Seven spin-½ electrons on Haldane's sphere at 2l = 5 with V₀, V₁ and V₂ repulsion, total spin 1/2

N = 7 spin-½ electrons share the 6 orbitals of one Landau level on a sphere, a finite shell with l = 5/2. That is one flux quantum below the value 2l = N − 1 of the ferromagnetic ν = 1 state. With n_m the number of pairs of angular momentum 2l − m (spin triplets for odd m, singlets otherwise), and Haldane's pseudopotentials V_m as coefficients,
H = n₀ + n₁ + n₂.
Bound the lowest energy E with total spin S = 1/2.

After allowing for any numerical error, bounds are rounded outwards (lower ones down, upper ones up), and the certificate's constant down. Gaps come from the printed numbers, and the shares of the excess are rounded to sum to 100%.

The 6 numbers n_m ≥ 0 sum to 21, of which S(S + 1)/2 + 3N(N − 2)/8 = 27/2 are triplets. Spread evenly over the pair states they give 14.529, the mean energy of all 210 states with S = S_z = 1/2. The best S = 1/2 vector in 36 occupation states (9 ms) gives E ≤ 12.072. Gaps to the upper bound are given as shares of the 2.457 gained below that mean.

Minimizing ⟨H⟩ over mean n_m, under conditions that every state obeys, bounds E from below. The rank-k density multipole has the square G_k = 7 + 2 Σ R_k(m) n_m ≥ 0, where the 6j symbol in R_k(m) = 6(−1)^m{5/2 5/2 5−m; 5/2 5/2 k} makes it a polynomial in x = (5 − m)(6 − m)/17.5 − 1: R₁ = x, R₂ = (105 x² + 6 x − 35)/64. The spin density gives G′_k = 21 + 2 (Σ_triplet − 3 Σ_singlet) R_k n_m ≥ 0. The five holes form h_m = n_m − (1/6) w_m ≥ 0 pairs in a channel of w_m states, so n₀ ≥ 11/6, n₁ ≥ 9/2, n₂ ≥ 7/6 and so on.
With G₁ alone, the minimum 7.517 has n₀ = 7.5, n₁ = 1/56 and n₃ = 755/56, where R₁ ≈ 0.714, 0.143, −0.657 and G₁ = 0.
With G₁, …, G₄ alone, the minimum 8.317 has n₀ = 7.5, n₁ ≈ 0.818, n₃ ≈ 10.82 and n₅ ≈ 1.87, where R₄ ≈ 0.024, −0.167, −0.500, 1.000 and G₁ = G₄ = 0.
With G₁, …, G₅ alone, the minimum 9.585 has n₀ ≈ 6.04, n₁ ≈ 3.54, n₃ ≈ 8.53, n₄ ≈ 1.46 and n₅ ≈ 1.42, where R₅ ≈ 0.002, −0.024, −0.357, 0.714, −1.000 and G₁ = G₄ = G₅ = 0.
Each row gives the bound, and the multipole that its minimum violates most (relative to its constant term), both from unrounded n_m.
conditions | E ≥ | gap | worst multipole | time
G_k, k ≤ 1 | 7.517 | 185% | G′₁ = −29 | <1 ms
G_k, k ≤ 2 | 7.517 | 185% | G′₁ = −29 | <1 ms
G_k, k ≤ 3 | 7.517 | 185% | G′₁ = −29 | <1 ms
G_k, k ≤ 4 | 8.317 | 153% | G′₁ = −29 | <1 ms
G_k, k ≤ 5 | 9.585 | 101% | G′₁ = −10 | <1 ms
all G_k, G′_k | 10.310 | 72% | all ≥ 0 | <1 ms
+ holes | 10.864 | 49% | all ≥ 0 | 1 ms

A rounded certificate for the full linear program subtracts
0.503 G₁ + 0.13 G₄ + 0.068 G′₁ + 0.503 h₂ + 0.314 (triplets − 27/2)
from H, leaving the constant −1.03317 and pair energies ≥ 0.56619. So E ≥ 21·0.56619 − 1.03317 ≥ 10.856. The best trial state's excess of 1.216 over that sits, by unrounded values, in G′₁ (32%), G₄ (31%), h₂ (18%) and G₁ (18%), with the other 1% in smaller terms. The unrounded certificate, which isn't printed, proves the stronger 10.864.

For cubic O, O†O + OO† has no three-body part, so it constrains the n_m too. Its positivity for O = a†a†a† (T1: 10 blocks up to 2×2, 20 ms) gives 11.197 (gap 36%). Adding O = a†a†a (T2: 15 blocks up to 6×6, 40 ms) gives 11.583 (gap 20%). In all, 11.583 ≤ E ≤ 12.072, with the lower bound from the run with T2, whose own certificate isn't printed.

The mean n_m at each optimum, and the structure factor from all the unrounded n_m (uncertified):
m | x | spread evenly | linear program | + T1, T2 | best trial
0 | 0.71 | 3.93 | 4.83 | 4.38 | 4.25
1 | 0.14 | 8.10 | 4.87 | 5.79 | 6.21
2 | −0.31 | 2.50 | 1.17 | 1.42 | 1.61
3 | −0.66 | 4.50 | 7.83 | 6.46 | 5.95
4 | −0.89 | 1.07 | 1.50 | 1.71 | 1.63
5 | −1.00 | 0.90 | 0.80 | 1.25 | 1.35
G_k/7 for k = 1, …, 5, linear program: 0, 1.39, 1.22, 0, 0.29.
+ T1, T2: 0.00, 1.31, 0.81, 0.30, 0.34.
Best trial: 0.06, 1.22, 0.69, 0.41, 0.36.

The same conditions, spin by spin:
S | E ≥ | E ≤
1/2 | 11.583 | 12.072
3/2 | 11.998 | 12.536
5/2 | 12.849 | 13.501
The ground state must have S = 1/2 or 3/2. A Zeeman term −B S_z forces S = 5/2 when B > 1.503, and can't when 0 ≤ B < 0.388.